The order of the low levels of HeH₅⁵⁺ (triangle with its midpoints, R = 2 bohr)

Two electrons move in the continuum around fixed nuclei: He, H(1) and H(2) form an equilateral triangle of side 2R, and H(3), H(4) and H(5) are the midpoints of the sides opposite them, in that order, where R = 2. In atomic units Ĥ = h₁ + h₂ + 1/r₁₂, with h = −∇²/2 − 2/r_He − 1/r_H(1) − 1/r_H(2) − 1/r_H(3) − 1/r_H(4) − 1/r_H(5). Energies omit the nuclear repulsion, 7·1/2 + 2·2/2 + 2·1/3.464 + 2/3.464 + 1/4 + 2·2/4 ≈ 7.905. The point group is C2v, with He at (0, 0, 1.98), H(1) at (0, 2.00, −1.48), H(3) at (0, 0, −1.48) and H(4) at (0, −1.00, 0.25) and the others placed by symmetry. Levels are numbered 1¹A₁, 2¹A₁, … in each sector. How much of their order can be proved?

Bounds are rounded outwards (lower ones down, upper ones up). Gaps come from the printed numbers.

The states of h below −1.22 are counted by the eigenvalues above 1 of its Birman–Schwinger kernel. Expanding that in 1710 Sturmians, with a bound on the rest, shows that eigenvalue number 24 is at most 0.982, so there are only 23: 10×a₁ + 6×b₂ + 5×b₁ + 2×a₂. Gaussian orbitals |i⟩ approximate those, and b₁ + 3×a₁ + a₂ + b₂ more allow for correlation. Bounds on their residuals prove h ≥ Σ eᵢ|i⟩⟨i| − 1.22(1 − P), where P projects on all 29. These are the main ones used below, with their radius about the centre of charge, their mean inverse distance from each kind of centre (which shows where they sit) and their e:

orbital | √⟨r²⟩ | ⟨1/r_He⟩ | ⟨1/r_H(1)⟩ | ⟨1/r_H(3)⟩ | ⟨1/r_H(4)⟩ | e
1a₁ | 1.91 | 1.73 | 0.28 | 0.34 | 0.60 | −3.886
2a₁ | 1.61 | 0.69 | 0.44 | 0.76 | 0.74 | −3.337
1b₂ | 1.83 | 0.43 | 0.49 | 0.50 | 0.82 | −2.866
3a₁ | 1.95 | 0.54 | 0.47 | 0.89 | 0.63 | −2.666
1b₁ | 2.0 | 0.48 | 0.34 | 0.45 | 0.54 | −2.322
2b₂ | 2.4 | 0.41 | 0.61 | 0.47 | 0.53 | −2.296
4a₁ | 2.5 | 0.30 | 0.64 | 0.62 | 0.47 | −2.199

Without repulsion a configuration has its bare energy, the sum of its e. A state with an electron outside P is only known to lie above −3.886 − 1.22 = −5.106, a ceiling on every bound from these orbitals. Bazley's projection restores part of the repulsion: by Cauchy–Schwarz, 1/r₁₂ is at least the operator that is (Q r₁₂ Q)⁻¹ on a set Q of configurations and 0 elsewhere, so that replacement lowers every level. Here Q holds all 841 products, and the true Ĥ in the same space gives upper bounds (59 s). Each gap is relative to the level's distance below the one-electron ion at −3.884.

level | leading configuration (uncertified) | its bare energy | lower | upper | gap
1¹A₁ | (1a₁)² 65% | −3.886 − 3.886 = −7.772 | −7.008 | −6.973 | 1.1%
1³A₁ | 1a₁ 2a₁ 97% | −3.886 − 3.337 = −7.223 | −6.816 | −6.806 | 0.34%
2¹A₁ | 1a₁ 2a₁ 50% | −3.886 − 3.337 = −7.223 | −6.576 | −6.505 | 2.7%
1³B₂ | 1a₁ 1b₂ 96% | −3.886 − 2.866 = −6.752 | −6.348 | −6.337 | 0.45%
1¹B₂ | 1a₁ 1b₂ 91% | −3.886 − 2.866 = −6.752 | −6.319 | −6.304 | 0.62%
2³A₁ | 1a₁ 3a₁ 96% | −3.886 − 2.666 = −6.552 | −6.145 | −6.127 | 0.80%
3¹A₁ | (2a₁)² 82% | −3.337 − 3.337 = −6.674 | −6.123 | −6.087 | 1.6%
4¹A₁ | 1a₁ 3a₁ 64% | −3.886 − 2.666 = −6.552 | −5.999 | −5.918 | 4.0%
2³B₂ | 1a₁ 2b₂ 72% | −3.886 − 2.296 = −6.182 | −5.817 | −5.799 | 0.94%
1³B₁ | 1a₁ 1b₁ 94% | −3.886 − 2.322 = −6.208 | −5.790 | −5.777 | 0.69%
3³A₁ | 1a₁ 4a₁ 97% | −3.886 − 2.199 = −6.085 | −5.778 | −5.767 | 0.58%
3³B₂ | 2a₁ 1b₂ 75% | −3.337 − 2.866 = −6.203 | −5.774 | −5.757 | 0.91%
5¹A₁ | 1a₁ 4a₁ 96% | −3.886 − 2.199 = −6.085 | −5.773 | −5.760 | 0.69%
2¹B₂ | 1a₁ 2b₂ 87% | −3.886 − 2.296 = −6.182 | −5.773 | −5.741 | 1.7%
1¹B₁ | 1a₁ 1b₁ 88% | −3.886 − 2.322 = −6.208 | −5.763 | −5.745 | 0.97%
3¹B₂ | 2a₁ 1b₂ 89% | −3.337 − 2.866 = −6.203 | −5.618 | −5.575 | 2.5%
4³A₁ | 2a₁ 3a₁ 97% | −3.337 − 2.666 = −6.003 | −5.585 | −5.566 | 1.1%

The same calculation puts every other level at −5.426 or above, so exactly 9·1 + 8·3 = 33 states lie lower, counting each level's spin and spatial degeneracy. The proved order is 1¹A₁ < 1³A₁ < 2¹A₁ < 1³B₂ < 1¹B₂ < 2³A₁ < 3¹A₁ < 4¹A₁ < 2³B₂ < {1³B₁, 3³A₁, 3³B₂, 5¹A₁, 2¹B₂, 1¹B₁} < {3¹B₂, 4³A₁}, with chains of overlapping enclosures in braces. Within braces, 1³B₁ lies below 3³B₂, 5¹A₁, 2¹B₂ and 1¹B₁; 3³A₁ lies below 1¹B₁. Repulsion puts 3³A₁ below 1¹B₁, although 1a₁ 4a₁ starts 0.123 above 1a₁ 1b₁.

Separate Temple–Lehmann bounds with correlated Gaussians, listed only where they beat Bazley's and at least halve the gap, narrow 1¹A₁ to [−6.98065, −6.97721], 1³A₁ to [−6.80831, −6.80698], 1³B₂ to [−6.3405, −6.33789] and 2³B₂ to [−5.8095, −5.8011].

Where one configuration makes up at least half of both a triplet and a singlet of the same symmetry, the best of these enclosures test Hund's rule. The means are those of the pure configuration in each spin:

configuration | levels | ⟨r₁₂⟩ | ⟨1/r₁₂⟩ | singlet − triplet | lower level
1a₁ 2a₁ | 1³A₁, 2¹A₁ | 2.61, 2.13 | 0.434, 0.711 | [0.23098, 0.30331] | triplet
1a₁ 1b₂ | 1³B₂, 1¹B₂ | 2.62, 2.45 | 0.436, 0.515 | [0.01889, 0.0365] | triplet
1a₁ 3a₁ | 2³A₁, 4¹A₁ | 2.85, 2.73 | 0.426, 0.561 | [0.128, 0.227] | triplet
1a₁ 2b₂ | 2³B₂, 2¹B₂ | 3.13, 3.04 | 0.394, 0.456 | [0.0281, 0.0685] | triplet
1a₁ 1b₁ | 1³B₁, 1¹B₁ | 2.51, 2.35 | 0.464, 0.538 | [0.014, 0.045] | triplet
1a₁ 4a₁ | 3³A₁, 5¹A₁ | 3.42, 3.40 | 0.327, 0.341 | [−0.006, 0.018] | undecided
2a₁ 1b₂ | 3³B₂, 3¹B₂ | 2.54, 1.96 | 0.449, 0.686 | [0.139, 0.199] | triplet